A moment hierarchy for spins 1 on a polyhedron of 9 triangles, 3 quadrilaterals, 3 pentagons and 4 hexagons

All 22 sites have spin s = 1. H = Σ J Sᵢ·Sⱼ over 39 bonds:
J = 1 on the path 1–2–…–22, 1–7, 1–8, 2–10, 3–18, 4–6, 5–16, 5–17, 6–15, 7–15, 8–14, 9–14, 11–19, 12–22, 13–15, 13–22, 15–21, 16–21, 20–22
It has 3.1×10¹⁰ states and 6 site symmetries. Enclose its ground-state energy E₀.

Bounds are rounded outwards (lower ones down, upper ones up). Gaps and percentages come from the printed bounds.

Luttinger–Tisza. As a matrix, J + diag(μ) ⪰ 0 for μ = 1.89 on {1,4,9,12,17,20}, 2.97 on {2,3,10,11,18,19}, 1.66 on {5,8,22}, 2.18 on {6,7,13,14,16,21} and 3.21 on {15}. Then H + ½Σ μSᵢ² is a sum of squares, and E₀ ≥ −½Σ μ s(s+1) = −½(6×1.89×2 + 6×2.97×2 + 3×1.66×2 + 6×2.18×2 + 3.21×2) ≥ −50.430. With s² instead, unentangled states have ⟨H⟩ ≥ −25.215.

Or split H into solvable pieces and their symmetry images, and add up the minima. S(A) sums the spins on the sites A:
  0.5 S₂·S(1,3,10) ≥ −0.5×1×(3 + 1) = −2 [6 images]
  0.5 S(1,7,8)² ≥ 0; likewise S(4,5,6)², S(5,16,17)², S(8,9,14)², S(12,13,22)² and S(20,21,22)²
  0.5 S(6,7,15)² ≥ 0; likewise S(13,14,15)² and S(15,16,21)²
  0.5 S₁·S₂ ≥ −0.5×1×(1 + 1) = −1; likewise S₃·S₄, S₉·S₁₀, S₁₁·S₁₂, S₁₇·S₁₈ and S₁₉·S₂₀
Pairs in several pieces get their full J: 2×0.5 = 1 on 1–2, 2–3, 2–10 (and pairs equivalent by symmetry). Subtract the squares' s(s+1) terms, 13.5×2 = 27. So E₀ ≥ −6×2 − 6×1 − 27 = −45. Luttinger–Tisza's optimum would make 0.5 S₂·S(1,3,10) ≈ −2.97, below its minimum.

Singlets on 1–2, 3–18, 4–6, 5–17, 7–15, 8–9, 10–11, 12–22, 13–14, 16–21, 19–20 give E₀ ≤ −11×2 = −22.

Matrix-product states of spin 0 keeping 10, 30, 100 and 300 multiplets (32 s) certify E₀ ≤ −32.536, −33.367, −33.622 and −33.660. From below, minimize ⟨H⟩ over moments that obey ⟨O†O⟩ ≥ 0 for O in a growing span of operators, and two commutator conditions that any ground state meets. Quadratics are Sᵢ·Sⱼ, Sᵢ×Sⱼ and the symmetric traceless tensors SᵢᵃSⱼᵇ (also with i = j). Gaps are relative to the best trial energy, −33.660:
  the identity and the 22 spins, which is Luttinger–Tisza with the best μ (44 moments, <0.1 s): E₀ ≥ −50.328, gap 50%
  + quadratics on the 39 bonds (577 moments, 0.2 s): E₀ ≥ −36.364, gap 8.0%
  + ⟨[H, Sᵢ·Sⱼ×Sₖ]⟩ = 0 on connected sites, where it needs no new moments (577 moments, 0.2 s): no gain at this precision
  + ⟨[O†, [H, O]]⟩ ≥ 0 on bonds (584 moments, 0.5 s): E₀ ≥ −36.317, gap 7.9%
So −1.6508 ≤ E₀/22 ≤ −1.5300. Entanglement gains at least −25.215 + 33.66 = 8.445, and the enclosure's width, 2.657, is 31% of that.

The quadratics gain 13.964 in reaching −36.364. That bound falls to −37.710 (10% of the gain lost) without Sᵢ·Sⱼ, falls to −46.773 (75% of the gain lost) without Sᵢ×Sⱼ and barely changes without the tensors.

Uncertified mean ⟨Sᵢ·Sⱼ⟩ in the last relaxation (trial state in brackets), for 48 of the 231 pairs:
  distance 1: −1.360 (−1.321) on 6 pairs like 1–2, −0.870 (−0.912) on 6 pairs like 1–7, −0.602 (−0.409) on 6 pairs like 1–8, −1.217 (−1.170) on 3 pairs like 2–3, −1.190 (−1.157) on 3 pairs like 2–10, −0.918 (−0.842) on 6 pairs like 5–6, −0.835 (−0.743) on 3 pairs like 6–7
  distance 2: 0.871 (0.791) on 6 pairs like 1–3
  distance 3: −0.845 (−0.744) on 3 pairs like 1–4
  distance 4: 0.660 (0.641) on 6 pairs like 1–12
The pieces' gap of 34% arises as the trial state's unrounded correlations give 0.5 S₂·S(1,3,10) ≈ −1.82 against −2, 0.5 S(1,7,8)² ≈ 0.84 against 0, 0.5 S(6,7,15)² ≈ 1.1 against 0 and 0.5 S₁·S₂ ≈ −0.66 against −1.

With ⟨H⟩ at most the trial energy, quadratics and commutators certify that in any ground state ⟨Sᵢ·Sⱼ⟩, averaged over the 6 pairs like 1–8, is in [−1.4, 0.541], which leaves its sign open. Likewise S(S+1) ≤ 51, so the total spin is at most 6.